The best shape of cluster for the periodic Anderson model on the square lattice with diagonal bonds at n = 2

Spin-½ electrons move on an infinite two-dimensional lattice. Each site i also has a second orbital, labelled i′. The bond vectors, in the lattice basis, are of two types:
  α (sides): (1,0), (0,1), with t = 1
  β (diagonals): (1,1), (1,−1), with t = 0.5
Each site has eight bonds.

  H = −Σ_bonds t T_ij + Σ_sites [U₂ d_i′ + ε′ n_i′ − v T_ii′],

with T_ij = Σ_σ (c†_iσ c_jσ + h.c.), n_i = n_i↑ + n_i↓ and d_i = n_i↑ n_i↓. Here U₂ = 8, ε′ = −4 and v = 0.5. There are n = 2 electrons per site, and e is the ground-state energy per site.

Which of these clusters of four sites gives the highest lower bound on e? Sites are named by position, so 10 is the site at (1,0).
  (a) 00 02 11 21
  (b) 01 02 10 11
  (c) 00 01 02 11
  (d) 00 01 10 11

Bounds are rounded outwards (lower ones down, upper ones up). Gaps come from the printed numbers.

Averaging a ground state over the lattice's symmetries keeps its energy and gives equivalent terms equal means. So if a cluster operator h has the same total coefficient, for each type of term, as one cell of H − μ Σ (n_i + n_i′), then e − 2μ = ⟨h⟩, which is at least the lowest level λ of h over all sectors of particle number and Sᶻ. Each bound has its own best μ, and a cluster's means refer to a mixture of the lowest states of h with the right density. A cell has two α bonds and two β bonds, so with the sites numbered as listed, equal weights are:
cluster | bonds | shape | weight of a bond (α, β) | of a site
(a) | α 34, β 13 23 | star | 2, 1 | 1/4
(b) | α 12 14 34, β 13 24 | two triangles | 2/3, 1 | 1/4
(c) | α 12 23 24, β 14 34 | two triangles | 2/3, 1 | 1/4
(d) | α 12 13 24 34, β 14 23 | complete graph | 1/2, 1 | 1/4

Upper bounds come from trial states. Uncorrelated sites, filled at random so as to minimize just the on-site terms, have energy about −4.2361. A Hartree–Fock state in a tripled cell (local spins up to 0.50 per orbital, hardly any net spin) gives e ≤ −5.7676. Separate strips holding 5/8 of the bonds, in matrix-product states of bond dimension 50, give e ≤ −5.4682. A gap is the distance from a lower bound to −5.7676, relative to the energy −4.2361 + 5.7676 = 1.5315 gained over the uncorrelated sites.

Each bound is at its best μ. N lists the particle numbers in one optimal mixture, with uncertified probabilities.
cluster | equal weights | optimized weights | gap | N | seconds
(a) | −8.3663 | −8.2813 | 164% | 7 (0.223), 8 (0.554), 9 (0.223) | 24
(b) | −7.2115 | −6.8881 | 73% | 8 | 14
(c) | −7.1429 | −6.7868 | 67% | 8 | 22
(d) | −6.1672 | −6.1672 | 26% | 8 | 5

Cluster (d) is best either way. Here a cluster with more bonds always gives the better optimized bound. Reweighting helps (c) most, by 0.3561.

The weights of (a), at μ = 0, round to
  h = −0.39 T_33′ − 0.11 T_44′ − 2 T_34 − (T_13 + T_23)/2 + 5.89 d_3′ + 2.11 d_4′ − 2.94 n_3′ − 1.06 n_4′.
With 0, 1, 2, … electrons the lowest levels are about 0.00, −3.04, −5.26, −7.22, −8.278, −8.281, −8.281, −8.281, −8.281, −8.281, −8.281, −8.281, −8.278, −7.23, −5.27, −3.05, 0.00. The proved minimum gives e ≥ −8.2813.

The weights of (c), at μ = 1.19, round to
  h = −0.06(T_11′ + T_33′)/2 − 0.3 T_22′ − 0.14 T_44′ − 1.32(T_12 + T_23)/2 − 0.68 T_24 − (T_14 + T_34)/2 + 0.93(d_1′ + d_3′)/2 + 4.68 d_2′ + 2.39 d_4′ − 0.53(n_1′ + n_3′)/2 − 3.1 n_2′ − 1.56 n_4′ − 0.01(n_1 + n_3)/2 − 0.59 n_2 − 0.59 n_4.
The levels are about 0.00, −3.15, −5.17, −7.08, −8.62, −8.89, −9.155, −9.168, −9.167, −9.165, −9.06, −8.86, −8.66, −8.00, −7.25, −6.39, −4.76. The proved minimum gives e ≥ −9.1682 + 1.19 × 2 = −6.7882. A separate certificate, not shown, has less rounded coefficients, and its own minimum over all particle numbers gives −6.7868.

For (d) the weights, at μ = 1.87, round to
  h = −0.5(T_11′ + T_22′ + T_33′ + T_44′)/4 − 2(T_12 + T_13 + T_24 + T_34)/4 − (T_14 + T_23)/2 + 8(d_1′ + d_2′ + d_3′ + d_4′)/4 − 5.87(n_1′ + n_2′ + n_3′ + n_4′)/4 − 1.87(n_1 + n_2 + n_3 + n_4)/4.
The levels are about 0.00, −2.00, −3.99, −5.47, −6.94, −8.41, −9.84, −9.875, −9.907, −9.907, −9.864, −9.78, −9.71, −9.17, −8.60, −8.04, −7.48. The proved minimum gives e ≥ −9.9074 + 1.87 × 2 = −6.1674. A separate certificate with less rounded coefficients gives −6.1672.

The gap 0.3996 of (d) splits among the terms of H by the difference of their uncertified means:
term | coefficient per site | mean in the bound | in the best trial state | part of the gap
T_ii′ | −0.5 | 0.6167 | 0.1932 | 0.212
T_ij on α bonds | −2 | 0.6890 | 0.7698 | −0.162
T_ij on β bonds | −1 | 0.6890 | 0.1701 | 0.519
d_i′ | 8 | 0.0442 | 0.0057 | −0.308
n_i′ | −4 | 1.0364 | 1.0016 | 0.139

Two shapes can share H, each adding its own λ. Pairing (d) with (c) gains nothing at this precision. No other pair was tried.

Result: −6.1672 ≤ e ≤ −5.7676, a gap of 26%. The lower bound comes from the separate certificate for cluster (d).

With U₂ set to zero, the optimized bounds become (a) −9.1569, (b) −9.1211, (c) −9.1211 and (d) −9.1211, so now (b), (c) and (d) tie for best.